Magnetization curves of an Ising model on the hcp lattice, with J₁, J₁′ and J₄

The infinite hcp lattice consists of the integer points (x, y, z) with x − y ≡ 0 mod 3 for even z and x − y ≡ 1 mod 3 for odd z, with metric R² = x² + xy + y² + 2z². Each site has a spin σ = ±1, and H = Σ J σᵢσⱼ, counting each pair once, with couplings labelled by symmetry class.

class | R² | example | pairs per site
1 | 3 | (0,0,0) to (1,1,0), Δz = 0 | 3
1′ | 3 | (0,0,0) to (1,0,1), Δz = ±1 | 3
4 | 9 | (0,0,0) to (2,1,1), Δz = ±1 | 6

Bound the least energy per site E₀ at each magnetization M from 0 to 1, for (J₁, J₁′, J₄) = (8, 1, 1), (4, 3, 1), (5, −5, 1) and (20, −15, 2).

With spatial averages M = ⟨σ⟩ and C = ⟨σᵢσⱼ⟩, the energy per site is E = 3J₁C₁ + 3J₁′C₁′ + 6J₄C₄. An inequality that holds in every state of a small cluster can be averaged over all the cluster's symmetry images. That makes it a linear constraint on these moments in any configuration, periodic or not. Below, a, b, c, … are the values on a cluster's sites, in order, and brackets give the classes of their pairs. Coexisting domains of two structures attain the chord between their points (M, E). Kanamori's method proves a chord to be E₀ by writing E minus the chord as a sum of nonnegative terms.

For (8, 1, 1), E = 24C₁ + 3C₁′ + 6C₄. A search of periodic cells suggests these structures, with moments (M, C₁, C₁′, C₄):
I: σ = −1 only where x + y ≡ 0 mod 2 (4-site cell, B19 order); (0, −1/3, −1/3, −1/3); E = −11
II: σ = −1 only where y ≡ 0 mod 3 (6-site cell); (1/3, −1/3, 1/9, 1/9); E = −7
III: σ = −1 only at (0,0,0), (0,2,1), with periods (0,0,2), (2,2,0), (−2,4,0) (8-site cell, D0₁₉ order); (1/2, 0, 0, 0); E = 0
IV: σ = +1 everywhere; (1, 1, 1, 1); E = 33

On the equilateral triangle a (0,0,0), b (1,1,0), c (−1,2,0) [all pairs in class 1], ⟨(a+b+c)²⟩ = 3 + 6C₁ ≥ 1, as the sum is odd, so L₁ = 1 + 3C₁ ≥ 0.
On the tetrahedron a (0,0,0), b (1,1,0), c (−1,2,0), d (0,−1,1) [ab, ac, bc in class 1; ad in 1′; bd, cd in 4], ⟨(a+b+c+d−1)²⟩ = 5 − 8M + 6C₁ + 2C₁′ + 4C₄ ≥ 1, so L₂ = 2 − 4M + 3C₁ + C₁′ + 2C₄ ≥ 0.
Chord I–II is exact, as E − (12M − 11) = 5L₁ + 3L₂ ≥ 0.
On (0,0,0), (1,1,0) [in class 1], L₃ = ⟨(1−a)(1−b)⟩ = 1 − 2M + C₁ ≥ 0.
Chord II–III is exact, as E − (42M − 21) = 3L₂ + 15L₃ ≥ 0.
On (0,0,0), (2,1,1) [in class 4], L₄ = ⟨(1−a)(1−b)⟩ = 1 − 2M + C₄ ≥ 0.
On (0,0,0), (1,0,1) [in class 1′], L₅ = ⟨(1−a)(1−b)⟩ = 1 − 2M + C₁′ ≥ 0.
Chord III–IV is exact, as E − (66M − 33) = 24L₃ + 6L₄ + 3L₅ ≥ 0.

So in a field, with energy E − hM, M = 0 for 0 < h < 12, M = 1/3 for 12 < h < 42, M = 1/2 for 42 < h < 66 and M = 1 for h > 66. A linear program at fixed M also bounds E₀, starting from the range that the one-site moment leaves each term alone (Fréchet's inequalities). The table gives its bound at the M of I, II and III as larger clusters are admitted, and the worst gap there, relative to the 11 by which I beats a random arrangement with the same M, which has E = 0.

M | 0 | 1/3 | 1/2 | gap
each term alone (Fréchet) | −33 | −11 | 0 | 200%
plus L on ≤ 3 sites | −17 | −11 | 0 | 55%
plus L on ≤ 4 sites | −11 | −7 | 0 | 0

For (4, 3, 1), E = 12C₁ + 9C₁′ + 6C₄. The candidates are:
I: M = 0, E = −9
III: M = 1/2, E = 0
IV: M = 1, E = 27

On the rhombus a (0,0,0), b (1,1,0), c (0,−1,1), d (1,0,1) [ab, cd in 1; ac, ad, bd in 1′; bc in 4], ⟨(a+b+c+d−1)²⟩ = 5 − 8M + 4C₁ + 6C₁′ + 2C₄ ≥ 1, so L₆ = 2 − 4M + 2C₁ + 3C₁′ + C₄ ≥ 0.
On the regular tetrahedron a (2,−1,0), b (0,0,0), c (1,1,0), d (1,0,1) [ab, ac, bc in 1; ad, bd, cd in 1′], ⟨(a+b+c+d−1)²⟩ = 5 − 8M + 6C₁ + 6C₁′ ≥ 1, so L₇ = 2 − 4M + 3C₁ + 3C₁′ ≥ 0.
Chord I–III is exact, as E − (18M − 9) = (9/4)L₂ + (3/2)L₆ + (3/4)L₇ ≥ 0.
Chord III–IV is exact, as E − (54M − 27) = 12L₃ + 6L₄ + 9L₅ ≥ 0.
So M = 0 for 0 < h < 18, M = 1/2 for 18 < h < 54 and M = 1 for h > 54. At M = 0 the linear program's bound, with Fréchet's inequalities always kept, drops from −9 to −11 without L₂ and −11 without L₆. No other single L matters there.

For (5, −5, 1), E = 15C₁ − 15C₁′ + 6C₄. The candidates are:
V: σ = −1 only where y ≡ 0, 1 mod 4 (8-site cell); (0, −1/3, 1/3, −1/3); E = −12
VI: σ = −1 only where 2x − 4y + 7z ≡ 0, 1, 2, 3, 6, 11 mod 14 (14-site cell); (1/7, −1/7, 3/7, −3/7); E = −78/7
VII: σ = −1 only at (2,−1,0), (0,0,0), (4,1,0), (0,−1,1), (1,0,1), (5,1,1), with periods (0,0,2), (3,3,0), (−3,6,0) (18-site cell); (1/3, 1/9, 5/9, −1/3); E = −26/3
IV: M = 1, E = 6

On (0,0,0), (1,1,0), (1,0,1) [ab in 1; ac, bc in 1′], (a+b−c)² ≥ 1 gives L₈ = 1 + C₁ − 2C₁′ ≥ 0.
On (0,0,0), (−1,2,0), (2,1,1) [ab in 1; ac, bc in 4], (a+b+c)² ≥ 1 gives L₉ = 1 + C₁ + 2C₄ ≥ 0.
On the sites of L₇, ⟨(a+b+c−d−1)²⟩ = 5 − 4M + 6C₁ − 6C₁′ ≥ 1, so L₁₀ = 2 − 2M + 3C₁ − 3C₁′ ≥ 0.
Chord V–VI is exact, as E − (6M − 12) = 3L₈ + 3L₉ + 3L₁₀ ≥ 0.
On the parallelogram a (2,2,0), b (0,3,0), c (1,0,1), d (−1,1,1) [ab, cd in 1; ac, bc, bd in 4; ad in a further class 7, with R² = 15], ⟨(a+b+c+d−1)²⟩ = 5 − 8M + 4C₁ + 6C₄ + 2C₇ ≥ 1, so 2 − 4M + 2C₁ + 3C₄ + C₇ ≥ 0. On a (1,−2,0), b (3,0,0), c (−1,2,0), d (0,−1,1), e (2,1,1) [ad, be in 1′; cd, ce in 4; ab, ac, bc, de in a further class 6, with R² = 12; ae, bd in 7], ⟨(c+d+e−a−b)²⟩ = 5 − 4C₁′ + 4C₄ − 4C₇ ≥ 1, so 1 − C₁′ + C₄ − C₇ ≥ 0. Adding these two cancels C₇ and leaves L₁₁ = 3 − 4M + 2C₁ − C₁′ + 4C₄ ≥ 0.
Chord VI–VII is exact, as E − (13M − 13) = (3/2)L₈ + (7/2)L₁₀ + (3/2)L₁₁ ≥ 0.
Chord VII–IV is exact, as E − (22M − 16) = 6L₄ + 5L₁₀ ≥ 0.
So M = 0 for 0 < h < 6, M = 1/7 for 6 < h < 13, M = 1/3 for 13 < h < 22 and M = 1 for h > 22. At M = 0 the linear program's bound drops from −12 to −14 without L₈ and −13 without L₉. No other single L matters there.

For (20, −15, 2), E = 60C₁ − 45C₁′ + 12C₄. The candidates are:
V: M = 0, E = −39
VIII: σ = −1 only at (2,−1,0), (0,0,0), (4,1,0), (0,3,0), (1,4,0), (1,7,0), (0,−1,1), (1,0,1), (4,0,1), (−2,3,1), (1,3,1), (0,5,1), with periods (0,0,2), (4,4,0), (−4,8,0) (32-site cell); (1/4, −1/4, 1/4, −1/4); E = −117/4
IX: σ = −1 only where y ≡ 0 mod 4 (8-site cell); (1/2, 0, 1/3, 0); E = −15
IV: M = 1, E = 27

On the rectangle a (2,−1,0), b (0,0,0), c (2,1,1), d (0,2,1) [ab, cd in 1; ac, bd in a further class 2, with R² = 6; ad, bc in 4], ⟨(a+b+c+d−1)²⟩ = 5 − 8M + 4C₁ + 4C₄ + 4C₂ ≥ 1, so 1 − 2M + C₁ + C₄ + C₂ ≥ 0. On a (0,0,0), b (1,1,0), c (−1,2,0), d (1,0,1), e (0,2,1) [ab, ac, bc, de in 1; ad, bd, be, ce in 1′; ae, cd in 2], ⟨(a+b+c−d−e)²⟩ = 5 + 8C₁ − 8C₁′ − 4C₂ ≥ 1, so 1 + 2C₁ − 2C₁′ − C₂ ≥ 0. Adding these two cancels C₂ and leaves L₁₂ = 2 − 2M + 3C₁ − 2C₁′ + C₄ ≥ 0.
On a (0,0,0), b (3,0,0), c (1,1,0), d (−1,2,0), e (2,2,0), f (0,3,0), g (1,0,1), k (2,1,1), l (0,2,1), m (1,3,1), add these lines, whose means follow the arrows:
  −2(c + e + f + k + l + m) − 4(b + d + g) → −24M
  5(ad + cd) + 4gl + 3(ac + be + cf + ef + km + lm) + 2(ce + df + kl) + bc + gk → 40C₁
  bk − (dl + em + fl) − 2(ek + fm) − 3(ag + cl) → −12C₁′
  4dk + 3(bl + bm + eg + fg) + 2(ak + dm) → 20C₄
  4bg + dg − (cm + fk) − 3al → 0, in class 2
  bf + gm − 2ab → 0, in a further class 4′, with R² = 9
  2bd − 2ae → 0, in class 6
Over 2¹⁰ states the least sum is −24, so L₁₃ = 6 − 6M + 10C₁ − 3C₁′ + 5C₄ ≥ 0.
Chord V–VIII is exact, as E − (39M − 39) = (21/2)L₁₀ + (9/2)L₁₂ + (3/2)L₁₃ ≥ 0.
On a (2,−1,0), b (0,0,0), c (1,1,0), d (−1,2,0), e (0,3,0), f (1,0,1), g (−1,1,1), k (2,1,1), l (0,2,1), add:
  −2(c + f + l) − 4(a + b + d + e + g) − 6k → −32M
  4(bc + bd + cd) + 3(fg + gl) + 2(ab + de + fl) → 24C₁
  2ck − 2(bg + dg) − 3(bf + cf + cl + dl) → −14C₁′
  4(bk + dk) + 2(ag + al + ef + eg) → 16C₄
  2(ak + ek) − (bl + df) − 2cg → 0, in class 2
Over 2⁹ states the least sum is −22, so L₁₄ = 11 − 16M + 12C₁ − 7C₁′ + 8C₄ ≥ 0.
On a (2,−1,0), b (0,0,0), c (3,0,0), d (1,1,0), e (−1,2,0), f (2,2,0), g (0,3,0), k (1,0,1), l (−1,1,1), m (2,1,1), o (0,2,1), p (1,3,1), add:
  −2(b + e + f + g + k + l + m + p) − 4(a + c + d + o) → −32M
  2(ac + ad + cd) + ab + bd + be + cf + de + df + dg + fg + kl + ko + lo + mo + mp + op → 20C₁
  2(ao + co) + al + bm + cp + em + ep + fk + gk + gl → 12C₄
Over 2¹² states the least sum is −16, so L₁₅ = 4 − 8M + 5C₁ + 3C₄ ≥ 0.
On a (2,−1,0), b (0,0,0), c (3,0,0), d (−1,2,0), e (2,2,0), f (0,3,0), g (3,−1,1), k (1,0,1), l (−1,1,1), m (2,1,1), o (0,2,1), p (1,3,1), add:
  −2(g + l + p) − 4(a + b + c + d + e + f) − 12(k + m + o) → −66M
  6(km + ko + mo) + 3(ac + bd + ef + gk + gm + kl + lo + mp + op) → 45C₁
  −3(ag + bl + cg + dl + ep + fp) → −18C₁′
  3(ao + bm + co + dm + ek + fk) + al + bg + cp + dp + eg + fl → 24C₄
Over 2¹² states the least sum is −39, so L₁₆ = 13 − 22M + 15C₁ − 6C₁′ + 8C₄ ≥ 0.
Chord VIII–IX is not proved: E − (57M − 306/7) = (369/28)L₁₀ + (9/28)L₁₄ + (12/7)L₁₅ + (15/28)L₁₆ ≥ 0 falls 3/14 short, at moments (11/35, −1/7, 11/35, −9/35) for which no structure was found.
Chord IX–IV is exact, as E − (84M − 57) = 15L₃ + 12L₄ + 15L₁₀ ≥ 0.
So M = 0 for 0 < h < 39 and M = 1 for h > 84. This leaves out the structures next to an unproved chord.

The searches whose results were kept took 2 s.